Casimir bounds for a Heisenberg magnet on a graph of eleven sites and 14 bonds

Site i has spin sᵢ and spin vector Sᵢ (ħ = 1). Enclose the lowest eigenvalue E₀ of
  (a) H = 2S₁·S₂ + S₁·S₃ + S₂·S₄ + 2S₃·S₄ + S₃·S₅ + 2S₄·S₆ + S₄·S₇ + S₅·S₇ + 2S₅·S₈ + 2S₆·S₉ + S₇·S₉ + 2S₇·S₁₀ + S₈·S₁₀ + S₉·S₁₁, with spin 3/2 on sites 1, 2, 4, 5, 6, 7 and 11; 1/2 on sites 3, 8, 9 and 10
  (b) H = 4S₁·S₂ + S₁·S₃ + 4S₂·S₄ + S₃·S₄ + 2S₃·S₅ + 4S₄·S₆ + S₄·S₇ + S₅·S₇ + S₅·S₈ + 4S₆·S₉ + S₇·S₉ + 4S₇·S₁₀ + 2S₈·S₁₀ + 2S₉·S₁₁, with spin 1/2 on sites 1, 8, 9, 10 and 11; 1 on sites 2, 3, 4, 5, 6 and 7
  (c) H = S₁·S₂ + S₁·S₃ + S₂·S₄ + S₃·S₄ + S₃·S₅ + 2S₄·S₆ + 2S₄·S₇ + S₅·S₇ + 2S₅·S₈ + S₆·S₉ + S₇·S₉ + 2S₇·S₁₀ + S₈·S₁₀ + 2S₉·S₁₁, with all spins 1

Bounds are rounded outwards (lower ones down, upper ones up). Percentages come from the rounded numbers as printed.

(a) Giving each term its own lowest eigenvalue, E₀ ≥ −42. Larger blocks can do better, and the addition of angular momenta solves some of them.

If the spins of two groups of sites add up to p ≥ q, the scalar product of their spin vectors is at least −q(p + 1). Allowing stars (a site with some of its neighbours), write H as the sum of the left sides in
  2S₁·S₂ ≥ −2·(3/2)·(5/2) = −15/2
  S₅·S₈ ≥ −(1/2)·(5/2) = −5/4
  S₇·S₁₀ ≥ −5/4
  S₃·(S₁ + S₄ + S₅) ≥ −(1/2)·(11/2) = −11/4
  S₄·(S₂ + S₃ + S₆ + S₇) ≥ −(3/2)·6 = −9
  S₆·(S₄ + S₉) ≥ −(3/2)·3 = −9/2
  S₇·(S₅ + S₁₀) ≥ −9/2
  S₈·(S₅ + S₁₀) ≥ −(1/2)·3 = −3/2
  S₉·(S₆ + S₇ + S₁₁) ≥ −11/4
The shared terms add up: 1 + 1 = 2 for S₅·S₈, S₇·S₁₀, S₃·S₄, S₄·S₆, S₆·S₉. So E₀ ≥ −35. Allowing bipartite blocks (two groups with every bond between them) gains nothing.

For an upper bound, take the state with
  S₂ + S₃ + S₆ (spin 7/2) and S₁ + S₄ + S₉ (spin 7/2) coupled to spin 0, with scalar product −63/4
  S₇ + S₈ (spin 2) and S₅ + S₁₀ (spin 2) coupled to spin 0, with scalar product −6
  S₁₁ᶻ = 3/2
In a group of sites at its largest spin p, Sᵢ acts as sᵢ/p times the group's spin, and an inner bond gives sᵢsⱼ. A bond between separate factors of the state gives ⟨Sᵢᶻ⟩⟨Sⱼᶻ⟩. This gives ⟨H⟩ = 2·(−81/28) − 27/28 − 81/28 + 2·(−27/28) + 2·(−81/28) − 27/8 + 2·(−9/8) + 2·(−27/28) + 2·(−9/8) − 3/8 = −771/28 ≤ −27.5357.

Hence −35 ≤ E₀ ≤ −27.5357, a gap of 27% of the trial energy's depth below the spectrum's mean (at 0).

(b) Term by term, E₀ ≥ −44.

Allowing stars, write H as the sum of the left sides in
  S₁·S₂ ≥ −(1/2)·2 = −1
  S₃·S₅ ≥ −1·2 = −2
  2S₇·S₁₀ ≥ −2·(1/2)·2 = −2
  S₁·(S₂ + S₃) ≥ −3/2
  2S₂·(S₁ + S₄) ≥ −2·1·(5/2) = −5
  S₄·(S₂ + S₆) ≥ −1·3 = −3
  S₄·(S₂ + S₃ + S₆ + S₇) ≥ −1·5 = −5
  S₅·(S₃ + S₇ + S₈) ≥ −1·(7/2) = −7/2
  2S₆·(S₄ + S₉) ≥ −5
  S₉·(S₆ + S₁₁) ≥ −5/4
  S₉·(S₆ + S₇ + S₁₁) ≥ −(1/2)·(7/2) = −7/4
  2S₁₀·(S₇ + S₈) ≥ −2·(1/2)·(5/2) = −5/2
Here 1 + 1 + 2 = 4 for S₁·S₂, S₄·S₆; 1 + 1 = 2 for S₃·S₅, S₉·S₁₁; 2 + 2 = 4 for S₇·S₁₀; 2 + 1 + 1 = 4 for S₂·S₄, S₆·S₉. So E₀ ≥ −67/2 = −33.5. Allowing bipartite blocks gains nothing.

For an upper bound, take the state with
  S₁₀ and S₇ coupled to spin 1/2 down, with scalar product −1 and ⟨S₇ᶻ⟩ = −2/3, ⟨S₁₀ᶻ⟩ = 1/6
  S₂ + S₆ + S₁₁ (spin 5/2) and S₁ + S₄ + S₉ (spin 2) coupled to spin 1/2 down, with scalar product −7 and ⟨S₁ᶻ⟩ = ⟨S₉ᶻ⟩ = 1/6, ⟨S₂ᶻ⟩ = ⟨S₆ᶻ⟩ = −7/15, ⟨S₄ᶻ⟩ = 1/3, ⟨S₁₁ᶻ⟩ = −7/30
  S₃ + S₈ (spin 3/2) and S₅ coupled to spin 1/2 down, with scalar product −5/2 and ⟨S₃ᶻ⟩ = −5/9, ⟨S₅ᶻ⟩ = 1/3, ⟨S₈ᶻ⟩ = −5/18
The moments follow from a rule: if spins p and q are coupled to total spin S with Sᶻ = S, the first has the mean z component [S(S+1) + p(p+1) − q(q+1)]/(2S + 2). This gives ⟨H⟩ = 4·(−7/10) + (1/6)·(−5/9) + 4·(−7/5) + (−5/9)·(1/3) + 2·(−5/3) + 4·(−7/5) + (1/3)·(−2/3) + (1/3)·(−2/3) − 5/6 + 4·(−7/10) + (−2/3)·(1/6) + 4·(−1) + 2·(−5/18)·(1/6) + 2·(−7/20) = −718/27 ≤ −26.5925.

Hence −33.5 ≤ E₀ ≤ −26.5925, a gap of 26% of the trial energy's depth below the spectrum's mean (at 0). Numerically (uncertified) E₀ ≈ −30.1917, so the upper bound has 52% of the slack.

(c) Term by term, E₀ ≥ −38.

Allowing stars, write H as the sum of the left sides in
  S₇·S₁₀ ≥ −2
  2S₉·S₁₁ ≥ −2·1·2 = −4
  S₁·(S₂ + S₃) ≥ −3
  S₄·(S₂ + S₃ + S₆ + S₇) ≥ −5
  S₅·(S₃ + S₈) ≥ −3
  S₆·(S₄ + S₉) ≥ −3
  S₇·(S₄ + S₅ + S₉ + S₁₀) ≥ −5
  S₈·(S₅ + S₁₀) ≥ −3
Here 1 + 1 = 2 for S₇·S₁₀, S₄·S₆, S₄·S₇, S₅·S₈. So E₀ ≥ −28. Allowing bipartite blocks gains nothing.

For an upper bound, take the state with
  S₄ + S₅ + S₁₀ (spin 3) and S₂ + S₃ + S₆ + S₇ + S₈ (spin 5) coupled to spin 2 down, with scalar product −18 and ⟨S₂ᶻ⟩ = ⟨S₃ᶻ⟩ = ⟨S₆ᶻ⟩ = ⟨S₇ᶻ⟩ = ⟨S₈ᶻ⟩ = −4/5, ⟨S₄ᶻ⟩ = ⟨S₅ᶻ⟩ = ⟨S₁₀ᶻ⟩ = 2/3
  the singlet S₉·S₁₁ = −2
  S₁ᶻ = 1
This gives ⟨H⟩ = −4/5 − 4/5 − 6/5 − 6/5 − 6/5 + 2·(−6/5) + 2·(−6/5) − 6/5 + 2·(−6/5) + 2·(−6/5) − 6/5 + 2·(−2) = −106/5 = −21.2.

Hence −28 ≤ E₀ ≤ −21.2, a gap of 32% of the trial energy's depth below the spectrum's mean (at 0).